Building Bazley's bound for ¹Σ⁺, ³Σ⁺ and ³Π in OC¹²⁺ at R = 0.3 bohr

Two electrons move in the continuum around fixed nuclei: O and C are a distance R apart, where R = 0.3. In atomic units Ĥ = h₁ + h₂ + 1/r₁₂, with h = −∇²/2 − 8/r_O − 6/r_C. Energies omit the nuclear repulsion, 48/0.3 = 160. The point group is C∞v, of whose rotations about the z axis only multiples of 45° are used to sort the states. In each of the sectors ¹Σ⁺ (totally symmetric), ³Σ⁺ and ³Π (transforming like x), the levels are E₀ ≤ E₁ ≤ …, with each multiplet counted once. Which configurations carry the lower bound on E₀?

Bounds are rounded outwards (lower ones down, upper ones up). Gaps and percentages come from the printed numbers.

The states of h below −8 are counted by the eigenvalues above 1 of its Birman–Schwinger kernel. Expanding that in 1300 Sturmians, with a bound on the rest, shows that eigenvalue number 15 is at most 0.917, so there are only 14: 6×σ + 3×π + δ. Gaussian orbitals |i⟩ approximate those, and 3×σ + 2×π more, marked °, allow for correlation. Bounds on their residuals prove h ≥ Σ eᵢ|i⟩⟨i| − 8(1 − P), where P projects on all 21. These are the main ones used below, with their radius about the centre of charge, their mean inverse distance from each kind of centre (which shows where they sit) and their e:

orbital | √⟨r²⟩ | ⟨1/r_O⟩ | ⟨1/r_C⟩ | e
1σ | 0.220 | 7.35 | 4.58 | −54.274
2σ | 0.321 | 4.42 | 5.66 | −32.363
1π | 0.464 | 2.73 | 2.57 | −20.867
3σ | 0.638 | 2.36 | 1.95 | −17.653
4σ | 0.85 | 1.70 | 1.90 | −12.431
5σ | 0.74 | 1.77 | 1.80 | −11.620
2π | 0.78 | 1.60 | 1.62 | −11.118
3π | 1.1 | 1.32 | 1.27 | −9.798
6σ | 1.3 | 1.18 | 1.05 | −8.691
7σ° | 0.59 | 4.80 | 6.28 | −3.281
4π° | 0.56 | 3.10 | 3.44 | −2.552
8σ° | 0.50 | 4.40 | 4.60 | −2.327
5π° | 0.68 | 3.69 | 2.82 | −1.625
9σ° | 0.67 | 6.18 | 3.31 | 0.893

Without repulsion a configuration has its bare energy, the sum of its e. A state with an electron outside P is only known to lie above −54.274 − 8 = −62.274, a ceiling on every bound from these orbitals. Bazley's projection restores part of the repulsion: by Cauchy–Schwarz, 1/r₁₂ is at least the operator that is (Q r₁₂ Q)⁻¹ on a set Q of configurations and 0 elsewhere, so that replacement lowers every level. A bound is set either by an eigenvalue of the matrix inside Q or by something left outside. Q starts from the lowest configuration. Each later step adds the lowest one outside if that holds the bound down, and otherwise the one that gains most at that step. The first few give a certificate: with their bare energies D on a diagonal and a rounded matrix M ≥ Q r₁₂ Q, completing squares in D + M⁻¹ − x leaves as many negative ones as there are eigenvalues below x. That is done with the exact M⁻¹ and shown rounded, without terms under 0.0005, and rounding M and x can leave it a little below the table's row for the same configurations. The conclusions use each table's last row, and not these short certificates.

¹Σ⁺ has 9·10/2 (σ⊗σ) + 5·6/2 (π⊗π) + 1·2/2 (δ⊗δ) = 61 configurations. From above, 256 correlated Gaussians give −103.8234, which leaves 4.7246 to recover from bare (1σ)².

added to Q | its bare energy | bound set by | E₀ ≥ | recovered
(1σ)² | −54.274 − 54.274 = −108.548 | Q's matrix | −104.913 | 76.9%
1σ 3σ | −54.274 − 17.653 = −71.927 | Q's matrix | −104.808 | 79.2%
(2σ)² | −32.363 − 32.363 = −64.726 | Q's matrix | −104.714 | 81.1%
1σ 9σ° | −54.274 + 0.893 = −53.381 | Q's matrix | −104.621 | 83.1%
1σ 6σ | −54.274 − 8.691 = −62.965 | Q's matrix | −104.531 | 85.0%
1σ 2σ | −54.274 − 32.363 = −86.637 | Q's matrix | −104.495 | 85.8%
2σ 7σ° | −32.363 − 3.281 = −35.644 | Q's matrix | −104.463 | 86.5%
all 61 |  | Q's matrix | −104.199 | 92.1%

For the first three, with x = −104.73:

rows of M | rows of M⁻¹, to four decimals | diagonal of D + M⁻¹ − x
0.276  −0.070  −0.056 | 3.8298  0.4069  0.5095 | 0.0118
−0.070  0.615  0.035 | 0.4069  1.6775  −0.0914 | 34.4805
−0.056  0.035  0.393 | 0.5095  −0.0914  2.6253 | 42.6293

The quadratic form is about 42.629(v₃ + 0.012v₁ − 0.002v₂)² + 34.480(v₂ + 0.012v₁)² + 0.0008v₁². Outside Q nothing is below 1σ 2σ at −86.637, so E₀ ≥ −104.73, against the table's −104.714.

³Σ⁺ has 9·8/2 (σ⊗σ) + 5·4/2 (π⊗π) = 46 configurations. From above, 256 correlated Gaussians give −83.9079, which leaves 2.7291 to recover from bare 1σ 2σ.

added to Q | its bare energy | bound set by | E₀ ≥ | recovered
1σ 2σ | −54.274 − 32.363 = −86.637 | Q's matrix | −84.251 | 87.4%
2σ 3σ | −32.363 − 17.653 = −50.016 | Q's matrix | −84.213 | 88.8%
2σ 8σ° | −32.363 − 2.327 = −34.690 | Q's matrix | −84.182 | 90.0%
1σ 4σ | −54.274 − 12.431 = −66.705 | Q's matrix | −84.147 | 91.2%
1σ 7σ° | −54.274 − 3.281 = −57.555 | Q's matrix | −84.086 | 93.5%
2σ 5σ | −32.363 − 11.620 = −43.983 | Q's matrix | −84.068 | 94.1%
2σ 9σ° | −32.363 + 0.893 = −31.470 | Q's matrix | −84.058 | 94.5%
all 46 |  | Q's matrix | −83.969 | 97.8%

For the first three, with x = −84.188:

rows of M | rows of M⁻¹, to four decimals | diagonal of D + M⁻¹ − x
0.420  −0.069  −0.053 | 2.4527  0.2464  0.2481 | 0.0037
−0.069  0.695  −0.008 | 0.2464  1.4638  0.0466 | 35.6358
−0.053  −0.008  0.532 | 0.2481  0.0466  1.9051 | 51.4031

The quadratic form is about 51.403(v₃ + 0.005v₁ + 0.001v₂)² + 35.636(v₂ + 0.007v₁)² + 0.0008v₁². Outside Q nothing is below 1σ 3σ at −71.927, so E₀ ≥ −84.188, against the table's −84.182.

³Π has 9·5 (σ⊗π) + 5·1 (π⊗δ) = 50 configurations. From above, 256 correlated Gaussians give −72.8026, which leaves 2.3384 to recover from bare 1σ 1π.

added to Q | its bare energy | bound set by | E₀ ≥ | recovered
1σ 1π | −54.274 − 20.867 = −75.141 | Q's matrix | −73.126 | 86.2%
1σ 3π | −54.274 − 9.798 = −64.072 | Q's matrix | −73.069 | 88.6%
1σ 5π° | −54.274 − 1.625 = −55.899 | Q's matrix | −72.989 | 92.0%
1π 3σ | −20.867 − 17.653 = −38.520 | Q's matrix | −72.965 | 93.1%
1π 9σ° | −20.867 + 0.893 = −19.974 | Q's matrix | −72.956 | 93.4%
2σ 4π° | −32.363 − 2.552 = −34.915 | Q's matrix | −72.947 | 93.8%
2σ 2π | −32.363 − 11.118 = −43.481 | Q's matrix | −72.934 | 94.4%
all 50 |  | Q's matrix | −72.865 | 97.3%

For the first three, with x = −72.993:

rows of M | rows of M⁻¹, to four decimals | diagonal of D + M⁻¹ − x
0.497  −0.125  −0.073 | 2.1720  0.3767  0.4435 | 0.0240
−0.125  1.022  −0.256 | 0.3767  1.1666  0.5672 | 10.0876
−0.073  −0.256  0.575 | 0.4435  0.5672  2.0480 | 19.1420

The quadratic form is about 19.142(v₃ + 0.023v₁ + 0.030v₂)² + 10.071(v₂ + 0.036v₁)² + 0.0006v₁². Outside Q nothing is below 1σ 2π at −65.392, so E₀ ≥ −72.993, against the table's −72.989.

Taking out of the full Q every configuration with an orbital of one symmetry lowers the bounds by:

orbitals | ¹Σ⁺ | ³Σ⁺ | ³Π
σ | 4.349 (to bare (1σ)²) | 2.668 (to bare 1σ 2σ) | 2.276 (to bare 1σ 1π)
π | 0.114 | 0.024 | 2.276 (to bare 1σ 1π)
δ | under 0.001 | unused | 0.008

The full bounds took 5.5 s. In the vector that attains each (uncertified), the slack comes from the projected repulsion and from replacing h by e. Those two parts reach from the unrounded bound up to that vector's own true energy, and so need not add up to the gap to the Gaussians' upper bound. That gap is also given relative to the ionization energy (the ion's ground energy, from a separate trial function, less this level's upper bound: −54.272 + 103.823 = 49.551 for ¹Σ⁺, −54.272 + 83.907 = 29.635 for ³Σ⁺, −54.272 + 72.802 = 18.530 for ³Π).

sector | leading weights | true − projected repulsion | ⟨h₁ + h₂⟩ − bare | gap
¹Σ⁺ | (1σ)² 0.998, 1σ 2σ 0.00057, 1σ 3σ 0.00046 | 4.6639 − 4.2816 = 0.3823 | 0.0097 | 0.3756 (0.76%)
³Σ⁺ | 1σ 2σ 0.999, 1σ 4σ 0.00028, 1σ 7σ° 0.00016 | 2.7013 − 2.6459 = 0.0554 | 0.0100 | 0.0611 (0.21%)
³Π | 1σ 1π 0.997, 1σ 3π 0.0015, 1σ 5π° 0.00061 | 2.2981 − 2.2391 = 0.0590 | 0.0116 | 0.0624 (0.34%)